Quantum Max Cut on a pair of 5-rings joined through a linking site, with weights

On 11 qubits, hᵢⱼ = (1 − SWAPᵢⱼ)/2 projects on a singlet. Bound the top eigenvalue λ of Σ w hᵢⱼ over the 12 edges:
w = 3 on 1–2, 1–5, 6–7, 6–10
w = 2 on 1–11, 2–3, 3–4, 4–5, 6–11, 7–8, 8–9, 9–10

Bounds are rounded outwards (lower ones down, upper ones up). Percentages come from the printed bounds, and the share of λ that the matching achieves is rounded down.

Any state's score bounds λ from below. A maximum cut, {1,3,4,6,8,9} | {2,5,7,10,11}, misses 3–4, 8–9, and scores 24/2 as a product state. Singlets on the matching 1–11, 2–3, 4–5, 6–10, 8–9 leave 1/4 on the other edges, and score 11 + 17/4 = 15.25.

From above, a star of d edges has Σh ≤ (d+1)/2, so the positive parts of 2⟨h⟩ − 1 form a fractional matching. Its dual, yᵢ + yⱼ ≥ w with y = 2 on {1,6} and 1 on {2,3,4,5,7,8,9,10} (0 elsewhere), gives λ ≤ (28 + 12)/2 = 20.

Squares of Hermitian operators are nonnegative, and expand by h² = h and {hᵢⱼ, hᵢₖ} = (hᵢⱼ + hᵢₖ − hⱼₖ)/2. Images are under the 8 symmetries generated by (7 10)(8 9), (2 5)(3 4) and (1 6)(2 7)(3 8)(4 9)(5 10).
  (2 − (h₁,₂ + h₁,₅ + h₁,₁₁))² = 4 − 2(h₁,₂ + h₁,₅ + h₁,₁₁) − 0.5(h₂,₅ + h₂,₁₁ + h₅,₁₁), weight 6, 2 images
  (3 − 2(h₁,₂ + h₂,₃))² = 9 − 6(h₁,₂ + h₂,₃) − 2h₁,₃, weight 1, 4 images
  (3 − 2(h₂,₃ + h₃,₄))² = 9 − 6(h₂,₃ + h₃,₄) − 2h₂,₄, weight 1, 4 images
The weighted sum is ≥ 0, with constant 2×6×4 + 4×9 + 4×9 = 120. Dropping non-edges, each coefficient of −h should reach 6w:
  1–2, 1–5, 6–7, 6–10: 6×2 + 6 = 18
  1–11, 6–11: 6×2 = 12
  2–3, 4–5, 7–8, 9–10: 2×6 = 12
  3–4, 8–9: 2×6 = 12
So λ ≤ 120/6 = 20.

Diagonalization certifies 17.3040 ≤ λ ≤ 17.3041. Measured from the lower end, the stars are 16% off and these squares 16%. At level k of a hierarchy, a semidefinite program finds the best sum of squares of degree-k polynomials in Paulis or swaps:
  Pauli level 1 (15 moments): λ ≤ 24.7076, 43% off
  swap level 1 (188 moments): λ ≤ 18.0327, 4.2% off
  Pauli level 2 (188 moments, 0.1 s): λ ≤ 17.6416, 2.0% off
  swap level 1 plus products of two edges (409 moments, 0.2 s): λ ≤ 17.3316, 0.16% off

Uncertified ⟨h⟩ at swap level 1 (in brackets, one of several top eigenstates, symmetrized), for one edge of each symmetry class: 0.60 (0.61) on 1–2, 0.69 (0.62) on 1–11, 0.73 (0.62) on 2–3, 0.58 (0.62) on 3–4. The relaxation puts 17.605 on the 55 pairs within {1…11}, where a total spin ≥ 1/2 allows (11 − 1)(11 + 3)/8 = 17.5. That constraint alone gains almost nothing. Summed before rounding, the relaxation puts 3.225 on 1–2, 1–5, 2–3, 3–4, 4–5 (unweighted), whose top eigenvalue is ≈ 3.118. That constraint with its symmetry images gives 17.7229, closing 43% of the gap.

Total spin 11/2 scores 0. For each lower total spin S, the top eigenvalue, and its bound from swap level 1 with ⟨hS²⟩ = S(S+1)⟨h⟩ imposed:
  S = 9/2, irrep [10,1], dimension 11 − 1 = 10: x/2 ≈ 5.913, where x³ − 19x² + 96x − 132 = 0; bound 5.930
  S = 7/2, irrep [9,2], dimension 55 − 11 = 44: 11.411; bound 11.542
  S = 5/2, irrep [8,3], dimension 165 − 55 = 110: 14.283; bound 15.028
  S = 3/2, irrep [7,4], dimension 330 − 165 = 165: 17.145; bound 17.396
  S = 1/2, irrep [6,5], dimension 462 − 330 = 132: 17.304; bound 18.027
Only S = 1/2 and 3/2 have bounds reaching λ.

By the printed squares alone, the matching achieves 15.25/20 ≥ 76.2% of λ. With an integral matching the star formula would read (28 + 11)/2 = 19.5, which the squares miss but diagonalization confirms.